The Neumann gap of a polyomino of 21 squares

· · A B C · · ·
· · D · · · · ·
E F G · · · · ·
H I J K L M N ·
O P Q R · · S T
· · U · · · · ·

With ∂ψ/∂n = 0 on the boundary of these 21 unit squares, the continuum −∇² has λ₁ = 0. Bound λ₂. Does the Payne–Weinberger bound for convex regions survive?

Bounds are rounded outwards (lower ones down, upper ones up). Widths and ratios come from the printed bounds.

Let m be the mean of ψ on a square. Over adjacent pairs, Σ(m − m′)² ≤ ∫|∇ψ|², and the variance within the squares is at most ∫|∇ψ|²/π². Adding the variances between and within them gives 1/λ₂ ≤ 1/a + 1/π², where a is the gap of the squares' graph Laplacian.

Dropping EH, FI, HO, IP and KR leaves a tree. Join every pair of squares by its path. By Cauchy–Schwarz, 21/a is at most the largest total length of the paths through one link.

link | smaller side | sizes | each side's summed distances to it | total length
GJ | ABCDEFG | 7, 14 | 13, 34 | 7×14 + 14×13 + 7×34 = 518
JK | KLMNST | 6, 15 | 15, 33 | 6×15 + 15×15 + 6×33 = 513
KL | LMNST | 5, 16 | 10, 48 | 5×16 + 16×10 + 5×48 = 480
LM | MNST | 4, 17 | 6, 64 | 4×17 + 17×6 + 4×64 = 426
JQ | OPQRU | 5, 16 | 5, 44 | 5×16 + 16×5 + 5×44 = 380
DG | ABCD | 4, 17 | 6, 51 | 4×17 + 17×6 + 4×51 = 374
MN | NST | 3, 18 | 3, 81 | 3×18 + 18×3 + 3×81 = 351
AD | ABC | 3, 18 | 3, 68 | 3×18 + 18×3 + 3×68 = 312
NS | ST | 2, 19 | 1, 99 | 2×19 + 19×1 + 2×99 = 255
AB | BC | 2, 19 | 1, 86 | 2×19 + 19×1 + 2×86 = 229
PQ | OP | 2, 19 | 1, 62 | 2×19 + 19×1 + 2×62 = 181
FG | EF | 2, 19 | 1, 58 | 2×19 + 19×1 + 2×58 = 173
IJ | HI | 2, 19 | 1, 51 | 2×19 + 19×1 + 2×51 = 159
ST | T | 1, 20 | 0, 118 | 20 + 118 = 138
BC | C | 1, 20 | 0, 105 | 20 + 105 = 125
OP | O | 1, 20 | 0, 81 | 20 + 81 = 101
EF | E | 1, 20 | 0, 77 | 20 + 77 = 97
HI | H | 1, 20 | 0, 70 | 20 + 70 = 90
QR | R | 1, 20 | 0, 64 | 20 + 64 = 84
QU | U | 1, 20 | 0, 64 | 20 + 64 = 84

So a ≥ 3/74 and λ₂ ≥ 0.0403. The full Laplacian has the diagonal (2, 2, 1, 2, 2, 3, 3, 3, 4, 4, 3, 2, 2, 2, 2, 3, 4, 2, 2, 1, 1). With 0.0722 taken off it, the pivots are 1.93, 1.41, 0.218, 0.597, 1.93, 2.41, 0.837, 2.24, 2.53, 1.63, 2.31, 1.50, 1.26, 1.13, 1.13, 0.130, −32.6, 2.31, 1.09, 0.0070, 0.021. Only Q's is negative, so a > 0.0722 and λ₂ ≥ 0.0716. From above, try a bilinear ψ with these corner values:

  ·   · −12 −13 −14 −15   ·   ·   ·
  ·   · −11 −12 −14 −15   ·   ·   ·
 −5  −5  −7  −8   ·   ·   ·   ·   ·
 −5  −5  −5  −2   5  12  18  20   ·
 −5  −4  −3  −1   3  12  19  22  23
 −4  −4  −2  −1   0   ·  22  22  23
  ·   ·  −2  −2   ·   ·   ·   ·   ·

Summed from A to U, ∫|∇ψ|² = (12 + 16 + 6 + 102 + 0 + 16 + 118 + 4 + 16 + 52 + 192 + 394 + 256 + 52 + 4 + 16 + 16 + 60 + 36 + 6 + 4)/6 = 689/3, ∫ψ² = (5190 + 6328 + 7572 + 3300 + 900 + 1096 + 1144 + 814 + 658 + 298 + 150 + 2500 + 8500 + 14068 + 652 + 388 + 118 + 30 + 16272 + 18228 + 112)/36 = 44159/18 and ∫ψ = 1/4. Without its mean, ψ gives λ₂ ≤ 0.0937. On triangles of diameter h, Crouzeix–Raviart elements with Liu's correction, and conforming linear ones, give these lower and upper bounds:

h | edges | lower | upper | width/upper | time
1 | 143 | 0.0775 | 0.0933 | 17% | 9 ms
1/2 | 538 | 0.0818 | 0.0882 | 7.3% | 20 ms
1/4 | 2084 | 0.0836 | 0.0862 | 3.0% | 30 ms
1/8 | 8200 | 0.08437 | 0.08536 | 1.2% | 0.3 s (also bounding λ₃ to λ₆)

The farthest corners are 8 apart across and 3 in height. For a convex region, Payne and Weinberger would give λ₂ ≥ π²/73 = 0.135. Here that is false: it is 1.58 times the upper bound 0.08536, and the bilinear trial state already refutes it.